The dipole moment μ_z of aminoborane from energy bounds alone

Aminoborane, H₂BNH₂, has the twofold axis z pointing from B to N, and its two ends twisted by τ from the planar (yz) form. It has B–H = 1.21 Å, B–N = 1.39 Å, N–H′ = 1.01 Å, ∠HBN = 119°, ∠H′NB = 123° and τ = 0°. Ĥ is the Coulomb Hamiltonian of 10 electrons (6 more are frozen) in 9 orbitals: 4a₁² 1b₂² 5a₁² 2b₂² 1b₁² of Hartree–Fock (RHF) in cc-pVDZ, and the lowest 4 of the 6 virtual combinations closest to the STO-3G space. Its rounded integrals define a finite-basis problem, not the continuum one. Energies are in mEh, with totals counted from E(RHF) = −81.499 Eh. The Fock levels are 4a₁ −712 (43% on N), 1b₂ −680 (54% on N), 5a₁ −547 (39% on B), 2b₂ −456 (54% on H), 1b₁ −435 (84% on N), 2b₁ 295 (84% on B), 6a₁ 549 (54% on H′), 3b₂ 575 (43% on H′) and 7a₁ 644 (53% on B). Percentages are uncertified weights of orbitals on sets of like atoms and, below, of vectors in excitations i → a of the RHF determinant (only the largest are listed).

ψ is the lowest of 1408 ¹A₁ states (in C₂v), and A is the dipole moment μ_z, Σqz over all charges q, about the centre of nuclear charge (in D). Operators are projected on these states. Enclose ⟨A⟩ in ψ from the concavity of the lowest energy of Ĥ + λA, using a sharp floor under the second level and these trial states, found anew at each λ in fixed orbitals: configuration interaction with at most a given number of unpaired electrons, the seniority. Bounds are rounded outwards. Widths are taken from the printed bounds; other table entries, intermediate steps and diagnostics use unrounded values.

As exceptions, the worked example's bounds on ⟨A⟩, its δ, each λ* and ratios quoted in the text come from the printed numbers. The Ritz bound U is rounded up, and Temple's L down.

Shell by shell, RHF gives −4.355 (frozen electrons) − 2×0.156 (4a₁) − 2×3.373 (1b₂) + 2×3.945 (5a₁) + 2×4.829 (2b₂) − 2×2.113 (1b₁) ≈ 1.91. A's spectrum lies between A₋ = −36.3 and A₊ = 37.7. With ψ as a trial state, the lowest ¹A₁ level of Ĥ + λ(A − 1.9) obeys E₀(λ) ≤ E₀(0) + λ(⟨A⟩ − 1.9). So ⟨A⟩ is enclosed by a Ritz bound U ≥ E₀(0) and Temple's L = E − σ²/(β − E) ≤ E₀(±λ), where E and σ are a trial state's mean energy and spread. β is the second level (at λ = 0, 89% 1b₁ → 2b₁) rounded down, and is proved by an untimed Cholesky factorization after lifting the lowest state. λ is in mEh per D.

Seniority 2 (476 functions) has U = −26.1. At λ = 20, L = −38.34 − 144.80²/(446 + 38.34) ≈ −81.7, so ⟨A⟩ ≥ 1.9 + (−81.7 + 26.1)/20 ≈ −0.9. At λ = −20, L = −47.52 − 144.03²/(326 + 47.52) ≈ −103.1, so ⟨A⟩ ≤ 1.9 + (−26.1 + 103.1)/20 ≈ 5.8.
λ | E | σ | β | L | ⟨A⟩
−100 | −413.7 | 389 | −181 | −1062.6 | ≤ 12.3
−50 | −142.6 | 193 | 241 | −239.6 | ≤ 6.2
−20 | −47.5 | 144 | 326 | −103.1 | ≤ 5.8
−10 | −32.4 | 141 | 357 | −83.4 | ≤ 7.7
−5 | −28.2 | 140 | 373 | −77.4 | ≤ 12.2
0 | −26.1 | 141 | 389 | −73.9 | –
5 | −26.2 | 141 | 404 | −72.6 | ≥ −7.4
10 | −28.3 | 142 | 419 | −73.5 | ≥ −2.9
20 | −38.3 | 145 | 446 | −81.7 | ≥ −0.9
50 | −110.6 | 171 | 297 | −182.6 | ≥ −1.3
100 | −389.0 | 327 | −289 | −1456.4 | ≥ −12.5

Summed over excited states, the uncertified curvature −E₀″(0) is χ = 2×3.25²/427 (89% 1b₁ → 2b₁) + 2×1.70²/720 (76% 2b₂ → 3b₂) + 2×2.65²/736 (72% 5a₁ → 6a₁) + 2×1.54²/974 (66% 1b₂ → 3b₂) + … ≈ 0.0874. If the uncertainty δ = U − L(0) = 47.8 and χ stayed constant, ±λ would give a width of 2δ/λ + χλ, which is least, 5.8, at λ* = √(95.6/0.0874) ≈ 33. Of the actual 6.7, rounding aside, about 56% comes from the errors of L, 27% from curvature and the rest from the error of U.

For each trial space, trying round λ in a range set by λ*, the excitation gap and A's spread, and with the width in units of 0.168, the distance from RHF's 1.910 to the uncertified true 2.078:
trial | dimension | ms each | δ | λ* | best λ tried | lower | upper | width
RHF | 1 | <0.1 | 150 | 59 | 20, −50 | −6 | 13 | 110
seniority 0 | 126 | 1 | 66 | 39 | ±20 | −2.0 | 7.4 | 56
seniority 2 | 476 | 12 | 48 | 33 | ±20 | −0.9 | 5.8 | 40
seniority 4 | 1036 | 120 | 0.50 | 3.4 | ±5 | 1.77 | 2.45 | 4.0
seniority 6 | 1366 | 340 | 0.029 | 0.81 | ±1 | 2.00 | 2.16 | 0.95

From seniority 2 to seniority 6, δ shrinks 1700-fold and the width 42-fold. The RHF value, 1.9096, is first excluded by seniority 6, and that proves that correlation in this space raises ⟨A⟩ by 0.09 to 0.26 D. ⟨A⟩ is positive, as seniority 4 is the first to prove. Of the uncertified shift, 0.168, changes of occupation (chiefly 1b₂ −0.010, 1b₁ −0.015, 2b₁ +0.017, 3b₂ +0.012 and 7a₁ +0.014) supply 0.062. The other 0.106 is off-diagonal, A_pq times the density matrix, with its largest terms from 1b₁–2b₁ (2×2.23×0.0424 ≈ 0.19) and 5a₁–6a₁ (2×1.40×(−0.0141) ≈ −0.039).

Varying B–N, with new orbitals but λ kept near its best value above, seniority 6 gives:
B–N | RHF value | β − U | δ | λ | lower | upper
1.20 Å | 2.61 | 527 | 0.071 | ±1 | 2.60 | 2.83
1.39 Å | 1.91 | 427 | 0.029 | ±1 | 2.00 | 2.16
1.60 Å | 1.02 | 332 | 0.18 | ±2 | 1.16 | 1.57
1.90 Å | −0.34 | 230 | 1.3 | ±5 | −0.2 | 1.1
2.20 Å | −1.66 | 161 | 3.6 | ±5 | −1.5 | 1.1

So ⟨A⟩ falls at each step up to 1.90 Å.